A ground-state bootstrap for the pair of XX chains with Ising rungs

Each cell n ∈ ℤ has two spins ½, with Pauli matrices (Xₙ, Yₙ, Zₙ) and (X′ₙ, Y′ₙ, Z′ₙ), and

H = Σₙ [XₙXₙ₊₁ + YₙYₙ₊₁ + X′ₙX′ₙ₊₁ + Y′ₙY′ₙ₊₁ − 0.5 ZₙZ′ₙ].

Without a trial state, bound ⟨ZₙZ′ₙ⟩ and the energy per cell, e, in every translation-invariant ground state.

Bounds are rounded outwards (lower ones down, upper ones up). Widths and percentages come from the printed bounds.

A ground state is stationary and no local operator A can lower its energy, so ⟨[H, A]⟩ = 0 and ⟨A†[H, A]⟩ ≥ 0. For example,

[H, Xₙ] = 2i(−0.5YₙZ′ₙ − Yₙ₋₁Zₙ − ZₙYₙ₊₁),
[H, Zₙ] = 2i(−Xₙ₋₁Yₙ + Yₙ₋₁Xₙ + XₙYₙ₊₁ − YₙXₙ₊₁),
[H, X′ₙ] = 2i(−0.5ZₙY′ₙ − Y′ₙ₋₁Z′ₙ − Z′ₙY′ₙ₊₁),
[H, Z′ₙ] = 2i(−X′ₙ₋₁Y′ₙ + Y′ₙ₋₁X′ₙ + X′ₙY′ₙ₊₁ − Y′ₙX′ₙ₊₁).

A semidefinite program over locally translation-invariant density matrices on four spins (ordered 1, 1′, 2, …) gives only ⟨ZₙZ′ₙ⟩ ≥ −1. Each line adds one equation, or the real part of one inequality, rescaled and with its strings translated to the origin. It was picked for its gain and brevity, from up to 12 violated ones tried at that step. Its value at the previous optimum and the program's new bound follow. Any last steps that gained almost nothing are left out.
- A = 3Y′₁ − iZ₁X′₁: ⟨5Z₁Z′₁ − 2X₁X₂ − 2Y₁Y₂ − 18X′₁X′₂ − 2Y′₁Y′₂⟩ ≥ 3 (was −5.00), and now ⟨ZₙZ′ₙ⟩ ≥ −0.947.
- A = X′₁X₂ − Y′₁Y₂: ⟨2Z₁Z′₁ − 2X₁X₂ − 2Y₁Y₂ + Z₁Z₂ − 2X′₁X′₂ − 2Y′₁Y′₂ + Z′₁Z′₂⟩ ≥ 0 (was −1.32), and now ⟨ZₙZ′ₙ⟩ ≥ −0.927.
- A = 3X′₁ + iZ₁Y′₁: ⟨5Z₁Z′₁ − 2X₁X₂ − 2Y₁Y₂ − 2X′₁X′₂ − 18Y′₁Y′₂⟩ ≥ 3 (was 0.12), and now ⟨ZₙZ′ₙ⟩ ≥ −0.921.

Starting afresh from e ≤ 4.032:
- A = X₁ + iY₁Z′₁: ⟨Z₁Z′₁ − 2X₁X₂ − 2Y₁Y₂ − 2X′₁X′₂ − 2Y′₁Y′₂⟩ ≥ 1 (was −8.06), and now e ≤ −0.499.
No short condition was found that clearly improves ⟨ZₙZ′ₙ⟩ ≤ 1.

The state may be averaged over complex conjugation and over the Pauli strings that commute with H, which settles many equations. With the remaining ones that fit the window (for single strings A within it), and the inequalities of all A on k adjacent spins, the bounds are as follows. Widths are those of e, relative to the estimate |e| ≈ 2.57916 from the trial state below.

spins | k | equations | ⟨ZₙZ′ₙ⟩ | e | width / |e| | time
4 | 2 | 0 | −0.921 to 1 | −4.032 to −0.499 | 137% | 0.2 s
5 | 2 | 2 | −0.711 to 1 | −3.430 to −0.499 | 114% | 0.2 s
6 | 3 | 8 | −0.255 to 0.746 | −2.8715 to −1.293 | 61% | 1 s
7 | 3 | 54 | −0.195 to 0.640 | −2.862 to −1.334 | 59% | 19 s

A matrix-product state of bond dimension 32 has ⟨ZₙZ′ₙ⟩ = 0.1378 and proves e ≤ −2.57916. On six spins:

conditions | ⟨ZₙZ′ₙ⟩
equations only | −1 to 1
equations, k = 1 | −0.730 to 1
equations, k = 2 | −0.621 to 1
equations, k = 3 | −0.255 to 0.746
e ≤ −2.57916 only | −0.278 to 0.574
equations, k = 3, e ≤ −2.57916 | −0.039 to 0.293

On six spins positivity alone gives e ≥ −2.8723, and commutators raise that to −2.8715, closing about 0.3% of its gap to −2.57916. Without a trial state, the best bounds are −0.195 ≤ ⟨ZₙZ′ₙ⟩ ≤ 0.640 and −2.862 ≤ e ≤ −1.334. They come from the first table's row for seven spins. The programs' certificates are not printed.